Width of the third band of the optical superlattice −cos 2x + cos 8x

An atom on the infinite line has H = −d²/dx² + V with V = −cos 2x + cos 8x, of period π, in recoil units. Bound the width of band 3, counting the lowest as 1.

Bounds are rounded outwards (lower ones down, upper ones up). Percentages, and bounds on the width for this V, come from the printed numbers.

V is even, so by Floquet theory gap n lies between the levels aₙ and bₙ that grow out of cos nx and sin nx. Band 3 runs from max(a₂, b₂) to min(a₃, b₃), and bounding all four as below shows that these are a₂ and b₃. Subdividing the period proves V ≥ v = −1.73, against −2 from the amplitudes alone.

a₂ is the second level among 1, cos 2x, cos 4x, …, where
V × 1 = −cos 2x + cos 8x
V cos 2x = −0.5 − 0.5 cos 4x + 0.5 cos 6x + 0.5 cos 10x
V cos 4x = −0.5 cos 2x + 0.5 cos 4x − 0.5 cos 6x + 0.5 cos 12x
Twice the mean of f(H − E)g, for f and g up to cos 4x, is the matrix

  [−2E, −1, 0]
  [−1, 4 − E, −0.5]
  [0, −0.5, 16.5 − E]

At E = 4.102 its pivots in Gaussian elimination (exact in sign) are −8.20, 0.0199 and −0.170. As two are negative, min–max gives a₂ < 4.102. On the omitted waves H − E ≥ q² + v − E, where q ≥ 6 is the wave number. So the Schur complement is at least the matrix minus Σ uuᵀ/(q² + v − E), with u each wave's column of couplings. For the lower bound take E = 4.091:

omitted | u | denominator
cos 6x | (0, 0.5, −0.5) | 36 − 1.73 − 4.091 = 30.179
cos 8x | (1, 0, 0) | 64 − 1.73 − 4.091 = 58.179
cos 10x | (0, 0.5, 0) | 100 − 1.73 − 4.091 = 94.179
cos 12x | (0, 0, 0.5) | 144 − 1.73 − 4.091 = 138.179

The entries that change are
(1, 1): −8.182 − 1/58.179 ≈ −8.199188
(2, 2): −0.091 − 0.25/30.179 − 0.25/94.179 ≈ −0.101938
(2, 3): −0.5 + 0.25/30.179 ≈ −0.491716
(3, 3): 12.409 − 0.25/30.179 − 0.25/138.179 ≈ 12.398907

The pivots become −8.20, 0.0200 and 0.325. As only one is negative, a₂ ≥ 4.091.

b₃ is the second level among sin x, sin 3x, sin 5x, …, where
V sin x = 0.5 sin x − 0.5 sin 3x − 0.5 sin 7x + 0.5 sin 9x
V sin 3x = −0.5 sin x − sin 5x + 0.5 sin 11x
V sin 5x = −sin 3x − 0.5 sin 7x + 0.5 sin 13x
Up to sin 5x the matrix is

  [1.5 − E, −0.5, 0]
  [−0.5, 9 − E, −1]
  [0, −1, 25 − E]

At E = 8.972 its pivots are −7.47, 0.0615 and −0.243. As two are negative, b₃ < 8.972. For the lower bound take E = 8.968:

omitted | u | denominator
sin 7x | (−0.5, 0, −0.5) | 49 − 1.73 − 8.968 = 38.302
sin 9x | (0.5, 0, 0) | 81 − 1.73 − 8.968 = 70.302
sin 11x | (0, 0.5, 0) | 121 − 1.73 − 8.968 = 110.302
sin 13x | (0, 0, 0.5) | 169 − 1.73 − 8.968 = 158.302

The entries that change are
(1, 1): −7.468 − 0.25/38.302 − 0.25/70.302 ≈ −7.478083
(1, 3): 0 − 0.25/38.302 ≈ −0.006527
(2, 2): 0.032 − 0.25/110.302 ≈ 0.029733
(3, 3): 16.032 − 0.25/38.302 − 0.25/158.302 ≈ 16.023894

The pivots become −7.48, 0.0632 and 0.206. As only one is negative, b₃ ≥ 8.968.

So 4.866 ≤ b₃ − a₂ ≤ 4.881. With other numbers of waves in each sector:

waves | a₂ | b₃ | uncertainty/width | time
2 | [4.086, 4.122] | [8.961, 9.034] | 2.2% | 2 ms
3 | [4.091, 4.102] | [8.9688, 8.9711] | 0.27% | 2 ms
4 | [4.0919, 4.0948] | [8.9688, 8.9711] | 0.11% | 2 ms
5 | [4.0919, 4.0946] | [8.9688, 8.9711] | 0.10% | 3 ms
6 | [4.0920006, 4.0920045] | [8.9688416, 8.9688487] | 0.00023% | 2 ms

The width therefore lies in [4.8768371, 4.8768481], about 98% of the free value 9 − 4.

A band's Wannier function is centred on x = 0 if its two edges have the same parity, and on π/2 otherwise (Kohn, Zak). Certified with up to 24 waves, and rounded outwards:

band | bottom | top | centre
1 | a₀ ≥ −0.130 | a₁ ≤ 0.463 | 0
2 | b₁ ≥ 1.458 | b₂ ≤ 3.968 | 0
3 | a₂ ≥ 4.092 | b₃ ≤ 8.969 | π/2
4 | a₃ ≥ 9.027 | b₄ ≤ 15.509 | π/2
5 | a₄ ≥ 16.504 | a₅ ≤ 24.988 | 0

Changing one amplitude:

amplitude of cos 8x | width of band 3
−1 | [4.87, 4.88]
0 | [4.91, 4.92]
0.5 | [4.89, 4.90]
1 | [4.87, 4.88]
2 | [4.82, 4.83]
3 | [4.75, 4.76]